A wire network of nine cells at flux 3/8 per square

1 · · · ·
2 · · · ·
2 3 4 4 ·
5 6 6 4 7
8 9 6 4 ·

Equal digits mark the unit squares of one cell, and thin wires follow the cells' outlines. With f = 3/8 flux quanta per square, bound the lowest eigenvalue λ of (−i d/ds − a)², where a is the vector potential along a wire and junctions are Kirchhoff. In a superconductor, λ sets the Little–Parks shift of Tc.

Bounds are rounded outwards (lower ones down, upper ones up). Percentages come from the printed bounds.

From the picture's lower left corner, the junctions are at A(0, 4), B(1, 4), C(1, 3), D(2, 3), E(0, 2), F(1, 2), G(2, 2), H(4, 2), I(0, 1), J(1, 1), K(4, 1), L(1, 0), M(2, 0), N(3, 0). A ring of length P whose flux is δ from an integer costs at least (2πδ/P)². Share out each wire's kinetic energy among rings:

cells enclosed | wires | P | flux | level | share | share×level ≥
1 | AB AB′ | 4 | 3/8 | 9π²/256 | 1/5 | 0.0693
2 | AB AE BC CF EF | 6 | 3/4 | π²/144 | 1/10 | 0.0068
3 | CD CF DG FG | 4 | 3/8 | 9π²/256 | 1/10 | 0.0346
4 | DG DH GN HK KN | 10 | 3/2 | π²/100 | 3/5 | 0.0592
5 | EF EI FJ IJ | 4 | 3/8 | 9π²/256 | 1/10 | 0.0346
7 | HK HK′ | 4 | 3/8 | 9π²/256 | 1/5 | 0.0693
8 | IJ IL JL | 4 | 3/8 | 9π²/256 | 1/5 | 0.0693
9 | JL JM LM | 4 | 3/8 | 9π²/256 | 1/5 | 0.0693
6, 9 | FG FJ GN JL LM MN | 8 | 3/2 | π²/64 | 2/5 | 0.0616
8, 9 | IJ IL JM LM | 6 | 3/4 | π²/144 | 1/10 | 0.0068
1, 2, 3 | AB′ AE BC CD DG EF FG | 10 | 3/2 | π²/100 | 3/10 | 0.0296
1, 2, 5 | AB′ AE BC CF EI FJ IJ | 10 | 3/2 | π²/100 | 3/10 | 0.0296
2, 3, 4, 5, 6, 7 | AB AE BC CD DH EI HK′ IJ JM KN MN | 18 | 9/2 | π²/324 | 1/10 | 0.0030
2, 3, 4, 5, 6, 9 | AB AE BC CD DH EI HK IJ JL KN LM MN | 16 | 9/2 | π²/256 | 1/5 | 0.0077
3, 4, 5, 6, 7, 8, 9 | CD CF DH EF EI HK′ IL KN LM MN | 16 | 9/2 | π²/256 | 1/10 | 0.0038

No wire's shares may exceed 1 in all, and each wire collects share×level from every ring through it. The phase θ is for later.

wire | cells beside it | ℓ | θ = 2πf∫x dy | share used | cost per probability
AB | 1, 2 | 1 | 0 | 3/5 | 0.0693 + 0.0068 + 0.0030 + 0.0077 = 0.0868
AB′ | 1 | 3 | −3π/4 | 4/5 | 0.0693 + 0.0296 + 0.0296 = 0.1285
AE | 2 | 2 | 0 | 1 | 0.0068 + 0.0296 + 0.0296 + 0.0030 + 0.0077 = 0.0767
BC | 2 | 1 | −3π/4 | 1 | 0.0068 + 0.0296 + 0.0296 + 0.0030 + 0.0077 = 0.0767
CD | 3 | 1 | 0 | 4/5 | 0.0346 + 0.0296 + 0.0030 + 0.0077 + 0.0038 = 0.0787
CF | 2, 3 | 1 | −3π/4 | 3/5 | 0.0068 + 0.0346 + 0.0296 + 0.0038 = 0.0748
DG | 3, 4 | 1 | −3π/2 | 1 | 0.0346 + 0.0592 + 0.0296 = 0.1234
DH | 4 | 3 | −3π | 1 | 0.0592 + 0.0030 + 0.0077 + 0.0038 = 0.0737
EF | 2, 5 | 1 | 0 | 3/5 | 0.0068 + 0.0346 + 0.0296 + 0.0038 = 0.0748
EI | 5 | 1 | 0 | 4/5 | 0.0346 + 0.0296 + 0.0030 + 0.0077 + 0.0038 = 0.0787
FG | 3, 6 | 1 | 0 | 4/5 | 0.0346 + 0.0616 + 0.0296 = 0.1258
FJ | 5, 6 | 1 | −3π/4 | 4/5 | 0.0346 + 0.0616 + 0.0296 = 0.1258
GN | 4, 6 | 3 | −9π/2 | 1 | 0.0592 + 0.0616 = 0.1208
HK | 4, 7 | 1 | −3π | 1 | 0.0592 + 0.0693 + 0.0077 = 0.1362
HK′ | 7 | 3 | −15π/4 | 2/5 | 0.0693 + 0.0030 + 0.0038 = 0.0761
IJ | 5, 8 | 1 | 0 | 1 | 0.0346 + 0.0693 + 0.0068 + 0.0296 + 0.0030 + 0.0077 = 0.1510
IL | 8 | 2 | 0 | 2/5 | 0.0693 + 0.0068 + 0.0038 = 0.0799
JL | 8, 9 | 1 | −3π/4 | 1 | 0.0693 + 0.0693 + 0.0616 + 0.0077 = 0.2079
JM | 6, 9 | 2 | −3π/2 | 2/5 | 0.0693 + 0.0068 + 0.0030 = 0.0791
KN | 4 | 2 | −3π | 1 | 0.0592 + 0.0030 + 0.0077 + 0.0038 = 0.0737
LM | 9 | 1 | 0 | 1 | 0.0693 + 0.0616 + 0.0068 + 0.0077 + 0.0038 = 0.1492
MN | 6 | 1 | 0 | 4/5 | 0.0616 + 0.0030 + 0.0077 + 0.0038 = 0.0761

The cheapest wire bounds the whole, so λ ≥ 0.0737, set by DH and KN. From above, London's trial state has constant modulus. If its phase winds (0, 1, 0, 2, 0, 1, 0, 1, 0) times around the cells, its loop currents 2πj obey Kirchhoff's equations, with lengths as resistances and winding − flux as the source:

4j₁ − j₂ = −3/8
−j₁ + 6j₂ − j₃ − j₅ = 1 − 3/4
−j₂ + 4j₃ − j₄ − j₆ = −3/8
−j₃ + 10j₄ − 3j₆ − j₇ = 2 − 3/2
−j₂ + 4j₅ − j₆ − j₈ = −3/8
−j₃ − 3j₄ − j₅ + 8j₆ − 2j₉ = 1 − 9/8
−j₄ + 4j₇ = −3/8
−j₅ + 4j₈ − j₉ = 1 − 3/8
−2j₆ − j₈ + 4j₉ = −3/8

Thus j ≈ (−0.0951, −0.0055, −0.1064, 0.0129, −0.0816, −0.0579, −0.0905, 0.1122, −0.0947), and Σj×(right side) ≈ 0.25805. Times 4π², over the total length 34, this gives λ ≤ 0.2997. The windings (0, 1, 0, 2, 0, 1, 0, 0, 1) give the next-lowest value, 0.3218.

Solving on each wire gives an exact count. The levels below k² number Σ⌊kℓ/π⌋ plus the negative pivots of the Hermitian matrix with diagonal Σ cot kℓ and off-diagonals −Σexp(iθ)/sin kℓ.

Here every kℓ is below π, so only the pivots count.

k | pivots, A to N | count
0.4632 | 2.94, 3.23, 4.45, 3.06, 3.99, 5.02, 1.89, 1.72, 2.93, 4.25, 1.25, 3.64, 3.41, 0.0016 | 0
0.4633 | 2.94, 3.22, 4.45, 3.06, 3.99, 5.02, 1.89, 1.72, 2.93, 4.24, 1.25, 3.64, 3.41, −0.00093 | 1

The count gives 0.214554 ≤ λ ≤ 0.214647. The rings reach 34% of that upper bound, and London's exceeds it by 40%.

The three methods at this and other fields:

flux f | rings' bound, best shares | λ | London's bound | windings
1/16 | 0.0235 | 0.0539 to 0.0540 | 0.0601 | (0, 0, 0, 0, 0, 0, 0, 0, 0)
1/8 | 0.0385 | 0.0881 to 0.0882 | 0.115 | (0, 0, 0, 0, 0, 1, 0, 0, 0)
3/16 | 0.0498 | 0.101 to 0.102 | 0.150 | (0, 1, 0, 1, 0, 1, 0, 0, 0)
1/4 | 0.0503 | 0.116 to 0.117 | 0.159 | (0, 1, 0, 1, 0, 1, 0, 0, 0)
3/8 | 0.0752 | 0.214554 to 0.214647 | 0.300 | (0, 1, 0, 2, 0, 1, 0, 1, 0)
1/2 | 0.0685 | 0.214 to 0.215 | 0.387 | (0, 1, 1, 2, 1, 1, 0, 0, 1)